Young-diagram inequalities for the SU(3) chain of bow ties

For each n ∈ ℤ, the sites aₙ, bₙ, cₙ, dₙ and fₙ have three states (colours), P swaps two sites, and

H = Σₙ [P(aₙ, cₙ) + P(bₙ, cₙ) + P(cₙ, dₙ) + P(cₙ, fₙ) + P(aₙ, bₙ) + P(dₙ, fₙ) + P(dₙ, aₙ₊₁) + P(fₙ, bₙ₊₁)].

Bound the ground-state energy per cell, e, in exact rationals.

Bounds and percentage ranges are rounded outwards (lower ends down, upper ends up), but values after ≈ are rounded to the nearest. The gap and percentages come from the printed bounds.

Averaged over n, let x = ⟨P(aₙ, cₙ) + P(bₙ, cₙ) + P(cₙ, dₙ) + P(cₙ, fₙ)⟩/4, y = ⟨P(aₙ, bₙ) + P(dₙ, fₙ)⟩/2 and z = ⟨P(dₙ, aₙ₊₁) + P(fₙ, bₙ₊₁)⟩/2, so that e = 4x + 2y + 2z. A block here is two groups of sites, with one coupling inside each and one between them. The sum P(A) of all swaps in a group equals Σ(column − row) over the boxes of its Young diagram, which has at most three rows and is written by row lengths. The swaps across are P(A; B) = P(A ∪ B) − P(A) − P(B), and α⊗β → γ gives the diagrams of A, B and A ∪ B. A block's lowest level, averaged over its images under the lattice's symmetries, is a linear inequality on the means, and a linear program combines these.

Single bonds give x ≥ −1, y ≥ −1 and z ≥ −1, so e ≥ −4 − 2 − 2 = −8. Such blocks of three gain nothing in x, y and z alone.

Blocks of four sites:
- P(a₁, b₁, d₁; c₁) is least for [21]⊗[1] → [211], at −2 − 0 = −2, so x ≥ −2/3 (the last optimum had −1).
- P(d₁, b₂; f₁, a₂) is least for [11]⊗[2] → [211], at −2 + 1 − 1 = −2, tied with [2]⊗[11] → [211] and [2]⊗[2] → [22], so y + z ≥ −1 (was −2).
Then e = 4x + 2(y + z) ≥ −8/3 − 2 = −14/3 ≈ −4.6667. An optimal point is x = −2/3, y = −1, z = 0.

Blocks of five sites:
- P(a₁, b₁, d₁, f₁; c₁) is least for [22]⊗[1] → [221], at −2 − 0 = −2, tied with [31]⊗[1] → [311], so x ≥ −1/2 (was −2/3).
Then e = 4x + 2(y + z) ≥ −2 − 2 = −4. An optimal point is x = −1/2, y = −1, z = 0. Such blocks of six gain nothing in x, y and z alone.

All two-group blocks of up to six among seven consecutive sites (ordered a₁, b₁, c₁, d₁, f₁, a₂, …), with 12 unknowns, stay at −4.

From above, take products of antisymmetrized blocks. A swap is −1 inside one, and between blocks its mean is the chance of equal colours. Periods of 1 and 2 cells were searched.
- Single sites, repeated every cell: give colour 1 to a₁, f₁, colour 2 to b₁, d₁ and colour 3 to c₁. Then x = 0, y = 0 and z = 0, so e ≤ 0.
- Pairs, repeated every two cells: antisymmetrize a₁b₁ in colours {1, 2}, d₁f₁ in colours {1, 2}, a₂b₂ in colours {1, 3} and d₂f₂ in colours {1, 3}; give colour 2 to c₂ and colour 3 to c₁. Then x = 0, y = −1 and z = 1/4, so e ≤ −3/2 = −1.5.
- Up to three sites, repeated every two cells: antisymmetrize a₁b₁c₁ in a singlet, d₁f₁ in colours {1, 2}, a₂b₂ in colours {1, 3} and c₂d₂f₂ in a singlet. Then x = (−4×1 + 4×1/3)/8 = −1/3, y = −1 and z = (2×1/4 + 2×1/3)/4 = 7/24, so e ≤ −11/4 = −2.75.

Numerically, weighted clusters of 9 sites certify e ≥ −3.902 (0.2 s for the best cluster tried), and a matrix-product state of bond dimension 32 certifies e ≤ −3.874 (2 s). The gap between the rational bounds −4 and −11/4 is 1.25, about 19% of the best upper bound's depth below the infinite-temperature energy of 8/3. By the numerical bounds, the rational lower bound's own error is 7 to 11% of that gap.

The matrix-product state has x = −0.48076, y = −0.68400 and z = −0.29196 (uncertified). Its excess over −4 is the sum of each inequality's slack times its multiplier:

inequality | slack | multiplier | product
x ≥ −1/2 | 0.01924 | 4 | 0.0770
y + z ≥ −1 | 0.02404 | 2 | 0.0481

These products, from the rounded means, add up to 0.1251.

With coupling J on the z bonds, e = 4x + 2y + 2Jz. The inequalities above give:

J | optimal x, y, z | e ≥
0 to 1 | −1/2, −1, 0 | −4
1 to 4 | −1/2, 0, −1 | −2 − 2J